Temple and Schur bounds for Fe₂Mn₂ as an open chain of 4

Sites 1, 4 are Fe³⁺ (s = 5/2); sites 2, 3 are Mn²⁺ (s = 5/2). H = Σ J Sᵢ·Sⱼ over 3 bonds (model values, cm⁻¹):
J = 8 on 2–3
J = 5 on 3–4
J = 4 on 1–2
Bound E(S), the lowest energy of total spin S, and find the ground state's spin.

Bounds are rounded outwards (lower ones down, upper ones up), and the squared elements w and the terms of Schur's sum are rounded up. Errors and differences come from the printed numbers.

With S(…) summing spins, H is H₀ = 5 S(2,4)·S₃ plus V = 4 S₁·S₂ + 3 S₂·S₃. If S(2,4) and S(2,3,4) have spins a and b, H₀ has Kambe's levels ε = −2.5 a(a+1) + 2.5 b(b+1) − 21.875. Piece by piece,
  3 S₂·S(1,3) ≥ −3×(5/2)×(5 + 1) = −45
  S₁·S₂ ≥ −(5/2)×(5/2 + 1) = −8.75
Pairs in several pieces get their full J: 3 + 1 = 4 on 1–2. So V ≥ −45 − 8.75 = −53.75.

By Weyl, a sector's nth level is at least its nth ε − 53.75; ρ is this bound for n = 2. Its first Kambe state has ⟨H⟩ = η ≥ E, where each bond of V adds J × projection factors × the dot product of the groups it joins. V's squared elements w to other states follow from 6j symbols, and only nonzero ones are listed. Temple gives E ≥ η − Σw/(ρ − η) if η < ρ. The Schur complement gives E ≥ L if L < ρ and Σ w/(ε − 53.75 − L) ≤ η − L.

S = 0, 6 multiplets: (a, b) = (5, 5/2) at ε = −75, (4, 5/2) at −50, (3, 5/2) at −30, (2, 5/2) at −15, …
  η = −75 + 4×(6/7)×(−35/4) + 3×(1/2)×(−15) = −127.5, and ρ = −103.75.
  To (4, 5/2) at −50: w = (4 − 3)²×275/144 < 1.91
  Temple: E ≥ −127.5 − 1.91/23.75 ≥ −127.5805.
  Schur: L = −127.5802 works, as 1.91/23.8302 ≤ 0.08016 ≤ 0.0802.

S = 1, 15 multiplets: (a, b) = (5, 5/2) at ε = −75, (4, 3/2) at −62.5, (5, 7/2) at −57.5, (4, 5/2) at −50, …
  η = −75 + 4×(6/7)×(−31/4) + 3×(1/2)×(−15) = −1737/14, between −124.0714286 and −124.0714285, and ρ = −116.25.
  To (4, 3/2) at −62.5: w = 4²×77/54 < 22.8149
  To (5, 7/2) at −57.5: w = 4²×75/98 < 12.2449
  To (4, 5/2) at −50: w = (31×4 − 35×3)²×11/7056 < 0.562784
  To (4, 7/2) at −32.5: w = 4²×25/2646 < 0.151172
  Temple: E ≥ −124.0714286 − 35.773756/7.8214285 ≥ −128.6453.
  Schur: L = −126.9993 works, as 22.8149/10.7493 + 12.2449/15.7493 + 0.562784/23.2493 + 0.151172/40.7493 ≤ 2.1224545 + 0.7774886 + 0.0242065 + 0.0037099 = 2.9278595 ≤ 2.9278714.

S = 2, 21 multiplets: (a, b) = (5, 5/2) at ε = −75, (4, 3/2) at −62.5, (5, 7/2) at −57.5, (3, 1/2) at −50, …
  η = −75 + 4×(6/7)×(−23/4) + 3×(1/2)×(−15) = −1641/14, between −117.214286 and −117.214285, and ρ = −116.25.
  To (4, 3/2) at −62.5: w = 4²×11/3 < 58.667
  To (5, 7/2) at −57.5: w = 4²×405/196 < 33.062
  To (4, 5/2) at −50: w = (23×4 − 35×3)²×11/7056 < 0.26347
  To (4, 7/2) at −32.5: w = 4²×5/196 < 0.40817
  Temple: E ≥ −117.214286 − 92.40064/0.964285 ≥ −213.0373, worse than Weyl's −128.75.
  Schur: L = −125.7181 works, as 58.667/9.4681 + 33.062/14.4681 + 0.26347/21.9681 + 0.40817/39.4681 ≤ 6.196281 + 2.285166 + 0.011994 + 0.010342 = 8.503783 ≤ 8.503814.

S = 3, 24 multiplets: (a, b) = (5, 5/2) at ε = −75, (4, 3/2) at −62.5, (5, 7/2) at −57.5, (3, 1/2) at −50, …
  η = −75 + 4×(6/7)×(−11/4) + 3×(1/2)×(−15) = −1497/14, between −106.928572 and −106.928571, and ρ = −116.25.
  To (4, 3/2) at −62.5: w = 4²×11/2 = 88
  To (5, 7/2) at −57.5: w = 4²×675/196 < 55.103
  To (4, 5/2) at −50: w = (11×4 − 35×3)²×11/7056 < 5.8009
  To (4, 7/2) at −32.5: w = 4²×25/588 < 0.68028
  Temple fails, as η ≥ ρ.
  Schur: L = −123.6246 works, as 88/7.3746 + 55.103/12.3746 + 5.8009/19.8746 + 0.68028/37.3746 ≤ 11.932851 + 4.452912 + 0.291876 + 0.018202 = 16.695841 ≤ 16.696028.

Diagonalization certifies −127.544975 ≤ E(0) ≤ −127.544974. Errors from that upper end, relative to η − E ≈ −127.5 + 127.544974 = 0.044974, with Schur and Ritz keeping the lowest Kambe states exactly:
  Weyl: ≥ −128.75 (2679%)
  Temple: ≥ −127.5805 (79%)
  1 state: ≥ −127.5802 (78%), ≤ −127.5 (100%)
  2 states: ≥ −127.545041 (0.15%), ≤ −127.544887 (0.19%)
  3 states: ≥ −127.544976 (<0.01%), ≤ −127.544974 (<0.01%)
Second-order perturbation theory, −127.5 − 1.91/25 ≈ −127.5764, is too low by 70% of η − E.

For other spins Weyl gives E(4) ≥ −128.75 from (5, 5/2), E(5) ≥ −128.75 from (5, 5/2), E(6) ≥ −111.25 from (5, 7/2), and no less for the rest. Schur improves that to E(4) ≥ −120.603 and E(5) ≥ −113.0883. So S = 0 is lowest, by between −126.9993 + 127.544974 = 0.545674 and −124.0714285 + 127.544975 = 3.4735465 cm⁻¹.